3 fermions (2 up, 1 down) with Coulomb, linear and harmonic forces in 2D

In the 2D continuum (ħ = 1), 3 fermions (2 up, 1 down) have H = Σ pᵢ²/2 + Σ (−2/rᵢⱼ + rᵢⱼ + rᵢⱼ²/4), with 3 pairs. Bound the lowest energy E at zero total momentum.

Final and intermediate bounds are rounded outwards (lower ones down, upper ones up), with their coefficients rounded in the safe direction. Gaps come from the printed numbers.

1. Hall and Post's identity. At zero total momentum Σ pᵢ² = Σ (pᵢ − pⱼ)²/3, so H is 2/3 of a sum over pairs of h = −∇² − 3/r + 3r/2 + 3r²/8. Total spin at least 1/2 makes at least 3·3·1/8 + 3/8 = 3/2 of the 3 pairs triplets on average, and those are odd in r. Odd levels lie higher, so that least number is the worst case.

2. A Coulomb envelope. Positive powers of r are convex in 1/r, so they lie above their tangents, and −∇² − g/r ≥ −g²/(2ℓ + 1)² at angular momentum ℓ.
Touching at r = 0.2, h ≥ −∇² + 0.645 − 3.066/r ≥ 0.645 − 3.066²/1 ≥ −8.756 for even pairs.
Touching at r = 0.9, h ≥ −∇² + 3.61125 − 4.76175/r ≥ 3.61125 − 4.76175²/9 ≥ 1.091 for odd pairs.
So E ≥ (−8.756) + 1.091 ≥ −7.67.

3. Local energies. If φu > 0 and Q = r(h − ε)(φu)/φ ≥ 0, then h ≥ ε at that angular momentum, by Barta's inequality. The polynomial u is the series solution of Q = 0, cut off and rounded down.
Even pairs are lowest at ℓ = 0.
ε = −8.61, φ = exp(−3.2r − 0.15r²): Q = −ru″ − (1 − 6.4r − 0.6r²)u′ + (0.2 − 1.03r − 0.42r² + 0.285r³)u.
Then u = 1 + 0.2r gives Q ≥ 0.29r − 0.506r² + 0.201r³ + 0.057r⁴ ≥ r(r − 0.91)²(0.304 + 0.057r), term by term.
ε = −8.474, φ = exp(−3.4r − 0.15r²): Q = −ru″ − (1 − 6.8r − 0.6r²)u′ + (0.4 − 2.486r − 0.54r² + 0.285r³)u.
Then u = 1 + 0.4r + 0.098r² gives Q ≥ 0.002r + 0.0776r² − 0.0571r³ + 0.0610r⁴ + 0.0279r⁵ ≥ 0, as 0.0571² ≤ 4·0.0776·0.0610.
Odd pairs are lowest at ℓ = 1.
ε = 1.68, φ = r·exp(−1.5r − 0.24r²): Q = −ru″ − (3 − 3r − 0.96r²)u′ + (1.5 − 2.01r + 0.06r² + 0.1446r³)u.
Then u = 1 + 0.5r gives Q ≥ 0.24r − 0.465r² + 0.174r³ + 0.0723r⁴ ≥ r(r − 0.87)²(0.299 + 0.0723r), term by term.
ε = 1.730, φ = r·exp(−1.8r − 0.24r²): Q = −ru″ − (3 − 3.6r − 0.96r²)u′ + (2.4 − 3.05r − 0.228r² + 0.1446r³)u.
Then u = 1 + 0.8r + 0.218r² gives Q ≥ 0.006r + 0.1928r² − 0.2842r³ + 0.06597r⁴ + 0.03152r⁵ ≥ r²(r − 1.172)²(0.13985 + 0.03152r), term by term.
The first polynomials give E ≥ (−8.61) + 1.68 = −6.93, and the last E ≥ (−8.474) + 1.730 ≥ −6.75.

4. A trial state. Fill the unit oscillator's orbitals, labelled by right and left circular quanta: (0,0) (1,0) for spin up; (0,0) for spin down. The pair distribution follows from the form factors ⟨a|e^(ik·r)|b⟩, quoted without e^(−x/2), where x = k²/2. Each mode contributes the Laguerre polynomial Lₙ(y) on the diagonal, and the squared modulus (m!/n!)y^(n−m)[Lₘ^(n−m)(y)]² between m < n quanta, with y = x/2. The squared form factors between different orbitals are x/2 for (0,0)(1,0).
The diagonal form factors sum to 3 − x/2, whose square is 9 − 3x + x²/4.
Exchange removes the sum of all squared moduli, 2 + x²/4 (spin up) and 1 (spin down).
Halving the rest, Σ⟨e^(ik·rᵢⱼ)⟩ = (3 − 3x/2)e^(−x). By Fourier transformation, xʲe^(−x) adds to ⟨rˢ⟩ the Gaussian's value times (−s/2)(1 − s/2)…(j − 1 − s/2).
In Σ⟨1/rᵢⱼ⟩ the powers of x count as 1, 1/2 times √(π/2), which gives (3 − 3/4)·√(π/2) ≥ 2.8199.
In Σ⟨rᵢⱼ⟩ the powers of x count as 1, −1/2 times √(π/2), which gives (3 + 3/4)·√(π/2) ≤ 4.7000.
In Σ⟨rᵢⱼ²⟩ the powers of x count as 1, −1 times 2, which gives (3 + 3/2)·2 = 9.
No particle can lose a quantum, so the centre of mass is in its ground state, and the relative motion has the oscillator energy 1 + 2 = 3, half of it kinetic.

5. The upper bound. Stretching that state by t gives ⟨H⟩ ≤ 3/(2t²) − 5.6398/t + 4.7t + 9t²/4. At t = 0.43, E ≤ −2.56.

Result: −6.75 ≤ E ≤ −2.56. Relative to the trial state's kinetic energy, (3/2)/0.43² ≈ 8.11, the gaps are 63.0% (Coulomb envelope), 53.9% (first polynomial) and 51.7% (last polynomial). The pair's numerical solution, which guided each ε, would give −6.70 (uncertified).

Second case. 3 fermions (2 up, 1 down) have H = Σ pᵢ²/2 + Σ (1/rᵢⱼ + 2rᵢⱼ + rᵢⱼ²/2), with 3 pairs.

1. Hall and Post's identity. At zero total momentum Σ pᵢ² = Σ (pᵢ − pⱼ)²/3, so H is 2/3 of a sum over pairs of h = −∇² + 3/(2r) + 3r + 3r²/4. Total spin at least 1/2 makes at least 3·3·1/8 + 3/8 = 3/2 of the 3 pairs triplets on average, and those are odd in r.

2. A Coulomb envelope.
Touching at r = 0.73, h ≥ −∇² + 5.579025 − 0.6822255/r ≥ 5.579025 − 0.6822255²/1 ≥ 5.1135 for even pairs.
Touching at r = 1.1, h ≥ −∇² + 9.3225 − 4.1265/r ≥ 9.3225 − 4.1265²/9 ≥ 7.4304 for odd pairs.
So E ≥ 5.1135 + 7.4304 ≥ 12.543.

3. Local energies.
Even pairs are lowest at ℓ = 0.
ε = 6.4, φ = exp(−r − 0.34r²): Q = −ru″ − (1 − 2r − 1.36r²)u′ + (2.5 − 6.04r + 1.64r² + 0.2876r³)u.
Then u = 1 + 2.5r gives Q ≥ 5.21r − 10.1r² + 4.38r³ + 0.719r⁴ ≥ r(r − 0.94)²(5.73 + 0.719r), term by term.
ε = 6.73, φ = exp(−1.4r − 0.34r²): Q = −ru″ − (1 − 2.8r − 1.36r²)u′ + (2.9 − 7.33r + 1.096r² + 0.2876r³)u.
Then u = 1 + 2.9r + 2.3r² gives Q ≥ 3.33r² − 7.14r³ + 3.35r⁴ + 0.661r⁵ ≥ r²(r − 0.86)²(4.48 + 0.661r), term by term.
ε = 6.82, φ = exp(−1.9r − 0.34r²): Q = −ru″ − (1 − 3.8r − 1.36r²)u′ + (3.4 − 9.07r + 0.416r² + 0.2876r³)u.
Then u = 1 + 3.4r + 3.85r² + 1.83r³ gives Q ≥ 0.01r + 0.082r² + 4.338r³ − 6.553r⁴ + 1.868r⁵ + 0.5263r⁶ ≥ r³(r − 1.18)²(3.110 + 0.5263r), term by term.
Odd pairs are lowest at ℓ = 1.
ε = 8.3, φ = r·exp(−r − 0.34r²): Q = −ru″ − (3 − 2r − 1.36r²)u′ + (4.5 − 6.58r + 1.64r² + 0.2876r³)u.
Then u = 1 + 1.5r gives Q ≥ 3.17r − 6.19r² + 2.74r³ + 0.431r⁴ ≥ r(r − 0.93)²(3.54 + 0.431r), term by term.
ε = 8.58, φ = r·exp(−1.6r − 0.34r²): Q = −ru″ − (3 − 3.2r − 1.36r²)u′ + (6.3 − 8.42r + 0.824r² + 0.2876r³)u.
Then u = 1 + 2.1r + 1.44r² gives Q ≥ 0.01r + 4.286r² − 6.19r³ + 1.790r⁴ + 0.4141r⁵ ≥ r²(r − 1.22)²(2.800 + 0.4141r), term by term.
ε = 8.67, φ = r·exp(−2r − 0.34r²): Q = −ru″ − (3 − 4r − 1.36r²)u′ + (7.5 − 9.95r + 0.28r² + 0.2876r³)u.
Then u = 1 + 2.5r + 2.35r² + 1.015r³ gives Q ≥ 0.005r² + 3.7896r³ − 4.5811r⁴ + 0.96006r⁵ + 0.29191r⁶ ≥ r³(r − 1.441)²(1.8013 + 0.29191r), term by term.
The first polynomials give E ≥ 6.4 + 8.3 = 14.7, and the last E ≥ 6.82 + 8.67 = 15.49.

4. A trial state. Fill the unit oscillator's orbitals, labelled by right and left circular quanta: (0,0) (1,0) for spin up; (0,0) for spin down. The squared form factors between different orbitals are x/2 for (0,0)(1,0).
The diagonal form factors sum to 3 − x/2, whose square is 9 − 3x + x²/4.
Exchange removes the sum of all squared moduli, 2 + x²/4 (spin up) and 1 (spin down).
Halving the rest, Σ⟨e^(ik·rᵢⱼ)⟩ = (3 − 3x/2)e^(−x).
In Σ⟨1/rᵢⱼ⟩ the powers of x count as 1, 1/2 times √(π/2), which gives (3 − 3/4)·√(π/2) ≤ 2.8200.
In Σ⟨rᵢⱼ⟩ the powers of x count as 1, −1/2 times √(π/2), which gives (3 + 3/4)·√(π/2) ≤ 4.7000.
In Σ⟨rᵢⱼ²⟩ the powers of x count as 1, −1 times 2, which gives (3 + 3/2)·2 = 9.
No particle can lose a quantum, so the centre of mass is in its ground state, and the relative motion has the oscillator energy 1 + 2 = 3, half of it kinetic.

5. The upper bound. Stretching that state by t gives ⟨H⟩ ≤ 3/(2t²) + 2.82/t + 9.4t + 9t²/2. At t = 0.68, E ≤ 15.864.

Result: 15.49 ≤ E ≤ 15.864. Relative to the trial state's kinetic energy, (3/2)/0.68² ≈ 3.24, the gaps are 102.5% (Coulomb envelope), 35.9% (first polynomial) and 11.5% (last polynomial). The pair's numerical solution would give 15.637 (uncertified).